Order of two Bloch levels at X in a face-centred cubic lattice with space group F4̄3m

A particle in the infinite continuum has H = −∇² + V, with

V = 1.5 C₁ − 1.5 C₂ + 0.4 C₃
C₁ = cos x cos y cos z
C₂ = sin x sin y sin z
C₃ = cos 3x cos y cos z + cyclic

Lengths are in units of a/2π and energies of (2πħ/a)²/2m, for a cube of side a. Reciprocal vectors G = (h, j, l) have integer entries that are all even or all odd, and |G|² = h² + j² + l².

At Bloch vector k = (1, 0, 0), sector A is even under (x, y, z) → (x, −z, −y) and (−x, −y, z). Sector B is odd under (−x, −z, y) and (−x, y, −z). Bound their lowest levels, E_A and E_B, and Δ = E_B − E_A. “+ cyclic” adds the two images, under x → y → z → x, of all the terms before it in its sum.

Bounds are rounded outwards (lower ones down, upper ones up). Percentages, and bounds on Δ for this V, come from the printed numbers.

Term by term V ≥ −(1.5×1 + 1.5×1 + 0.4×3) = −4.2, and subdividing the cell proves V ≥ v = −2.71.

Sector A has symmetrized waves of kinetic energy 1, 2, 5, …, of which 15 are needed.

function | kinetic energy t | mean square
f₁ = cos x | 1 | 1/2
f₂ = cos y cos z | 2 | 1/4
f₃ = cos x cos 2y + cos x cos 2z | 5 | 1/2
f₄ = cos 2x cos y cos z | 6 | 1/8
f₅ = sin 2x sin y sin z | 6 | 1/8
f₆ = cos 3x | 9 | 1/2
f₇ = cos x cos 2y cos 2z | 9 | 1/8
f₈ = sin x sin 2y sin 2z | 9 | 1/8
f₉ = cos 3y cos z + cos y cos 3z | 10 | 1/2
f₁₀ = cos 3x cos 2y + cos 3x cos 2z | 13 | 1/2
f₁₁ = cos 2x cos 3y cos z + cos 2x cos y cos 3z | 14 | 1/4
f₁₂ = cos 3x cos 2y cos 2z | 17 | 1/8
f₁₃ = cos x cos 4y + cos x cos 4z | 17 | 1/2
f₁₄ = cos 4x cos y cos z | 18 | 1/8
f₁₅ = cos x cos 4y cos 2z + cos x cos 2y cos 4z | 21 | 1/4

C₁f₁ = (1/2) f₂ + (1/2) f₄
C₂f₁ = (1/2) f₅
C₃f₁ = (1/2) f₄ + (1/2) f₉ + (1/2) f₁₁ + (1/2) f₁₄
Vf₁ = 0.75 f₂ + 0.95 f₄ − 0.75 f₅ + 0.2 f₉ + 0.2 f₁₁ + 0.2 f₁₄
C₁f₂ = (1/4) f₁ + (1/4) f₃ + (1/4) f₇
C₂f₂ = (1/4) f₈
C₃f₂ = (1/4) f₃ + (1/4) f₆ + (1/2) f₇ + (1/4) f₁₀ + (1/4) f₁₂ + (1/4) f₁₃ + (1/4) f₁₅
Vf₂ = 0.375 f₁ + 0.475 f₃ + 0.1 f₆ + 0.575 f₇ − 0.375 f₈ + 0.1 f₁₀ + 0.1 f₁₂ + 0.1 f₁₃ + 0.1 f₁₅

So f₁ has energy θ = 1, and squared couplings (after normalization) w₂ = 0.75²/2 = 0.28125, w₄ = 0.95²/4 = 0.225625, w₅ = 0.75²/4 = 0.140625, w₉ = 0.2² = 0.04, w₁₁ = 0.2²/2 = 0.02 and w₁₄ = 0.2²/4 = 0.01. Orthogonal to f₁ and f₂, H ≥ t + v ≥ 5 − 2.71 = 2.29. So E = 0.59 is a lower bound if the Schur complement of H − E on f₁ and f₂ is nonnegative. Each other function lowers that by at most the product of its couplings over t + v − E, which leaves 1/2 × [[a, b], [b, c]], with
a = 0.41 − 0.36625/2.7 − 0.04/6.7 − 0.02/10.7 − 0.01/14.7 ≥ 0.265
c = 0.705 − 0.225625/1.7 − 0.1278125/5.7 − 0.01/9.7 − 0.0125/13.7 − 0.005/17.7 ≥ 0.547
b = 0.375
As a > 0 and ac ≥ b², E_A ≥ 0.59. From above, f₁ + u f₂ has energy (1 + 0.75 u + u²)/(1 + 0.5 u²), and u = −0.61 gives E_A ≤ 0.78.

Sector B starts at t = 1, 2, 5, …, of which eleven are needed.

function | t | mean square
g₁ = sin x | 1 | 1/2
g₂ = sin y sin z | 2 | 1/4
g₃ = sin x cos 2y + sin x cos 2z | 5 | 1/2
g₄ = cos 2x sin y sin z | 6 | 1/8
g₅ = sin 2x cos y cos z | 6 | 1/8
g₆ = cos x sin 2y sin 2z | 9 | 1/8
g₇ = sin x cos 2y cos 2z | 9 | 1/8
g₈ = sin 2x cos 3y cos z + sin 2x cos y cos 3z | 14 | 1/4
g₉ = cos 3x sin 2y sin 2z | 17 | 1/8
g₁₀ = sin 4x cos y cos z | 18 | 1/8
g₁₁ = cos x sin 4y sin 2z + cos x sin 2y sin 4z | 21 | 1/4

C₁g₁ = (1/2) g₅
C₂g₁ = (1/2) g₂ − (1/2) g₄
C₃g₁ = −(1/2) g₅ + (1/2) g₈ + (1/2) g₁₀
Vg₁ = −0.75 g₂ + 0.75 g₄ + 0.55 g₅ + 0.2 g₈ + 0.2 g₁₀
C₁g₂ = (1/4) g₆
C₂g₂ = (1/4) g₁ − (1/4) g₃ + (1/4) g₇
C₃g₂ = −(1/2) g₆ + (1/4) g₉ + (1/4) g₁₁
Vg₂ = −0.375 g₁ + 0.375 g₃ + 0.175 g₆ − 0.375 g₇ + 0.1 g₉ + 0.1 g₁₁

Here θ = 1, and w₂ = 0.75²/2 = 0.28125, w₄ = 0.75²/4 = 0.140625, w₅ = 0.55²/4 = 0.075625, w₈ = 0.2²/2 = 0.02 and w₁₀ = 0.2²/4 = 0.01. Keeping g₁ and g₂, with E = 0.66 below 5 − 2.71:
a = 0.34 − 0.21625/2.63 − 0.02/10.63 − 0.01/14.63 ≥ 0.255
c = 0.67 − 0.140625/1.63 − 0.0428125/5.63 − 0.0025/13.63 − 0.005/17.63 ≥ 0.575
b = −0.375
As a > 0 and ac ≥ b², E_B ≥ 0.66. From above, g₁ + u g₂ has energy (1 − 0.75 u + u²)/(1 + 0.5 u²), and u = 0.61 gives E_B ≤ 0.78.

So far −0.12 ≤ Δ ≤ 0.19, which leaves the order open. Now let P project on a sector's n functions of least kinetic energy, listed above or not. Ritz's upper bound ignores the rest. Schur's lower bound keeps the couplings to them, but lowers V to −2.71 among them. Aronszajn's lowers W = V + 2.71 ≥ 0 to WP(PWP)⁻¹PW, and also bounds the second level, which Temple's inequality needs.

sector | n | Ritz (upper) | Schur | Aronszajn | Temple | (upper − best lower)/splitting | time
A | 1 | 1.00 | −0.87 | −0.77 | no bound | 3893% | 4 ms
A | 3 | 0.76 | 0.61 | 0.62 | 0.39 | 308% | 5 ms
A | 8 | 0.687 | 0.672 | 0.673 | 0.602 | 31% | 5 ms
A | 18 | 0.67595 | 0.67564 | 0.67565 | 0.67186 | 0.66% | 5 ms
A | 40 | 0.6756812 | 0.6756798 | 0.6756798 | 0.6756462 | 0.0031% | 9 ms
A | 88 | 0.67567990 | 0.67567989 | 0.67567989 | 0.67567985 | 2.2×10⁻⁵% | 20 ms
B | 1 | 1.00 | −0.87 | −0.77 | −7.72 | 3893% | 5 ms
B | 3 | 0.761 | 0.684 | 0.687 | 0.594 | 163% | 5 ms
B | 8 | 0.7231 | 0.7207 | 0.7208 | 0.7044 | 5.1% | 5 ms
B | 18 | 0.721231 | 0.721139 | 0.721140 | 0.720042 | 0.20% | 7 ms
B | 40 | 0.72115167 | 0.72115143 | 0.72115143 | 0.72114547 | 0.00053% | 9 ms

Hence 0.04547153 ≤ Δ ≤ 0.04547178, and A is lower. Among all the levels at this k (uncertified), E_A is band 1 and E_B is band 2.

First-order perturbation theory gives Δ = 0, missing the splitting. Second order gives 1 − 0.28125/1 − 0.36625/5 − 0.04/9 − 0.02/13 − 0.01/17 ≈ 0.6389 for A, which is provably too low, by about 81% of |Δ|. For B it gives 1 − 0.28125/1 − 0.21625/5 − 0.02/13 − 0.01/17 ≈ 0.6734, which is provably too low, by about 105% of |Δ|.

By Hellmann–Feynman, ⟨C⟩ is a level's slope in that term's amplitude. Every term has mean 0 in f₁ and g₁. The means in the converged states are uncertified, and the last column is proved.

term | mean in state A | in state B | Δ without the term
C₁ | −0.34 | −0.02 | [−0.234, −0.233]
C₂ | 0.03 | 0.31 | [0.287, 0.288]
C₃ | −0.13 | 0.01 | [−0.000001, 0.000001]

Removing C₁ reverses the order.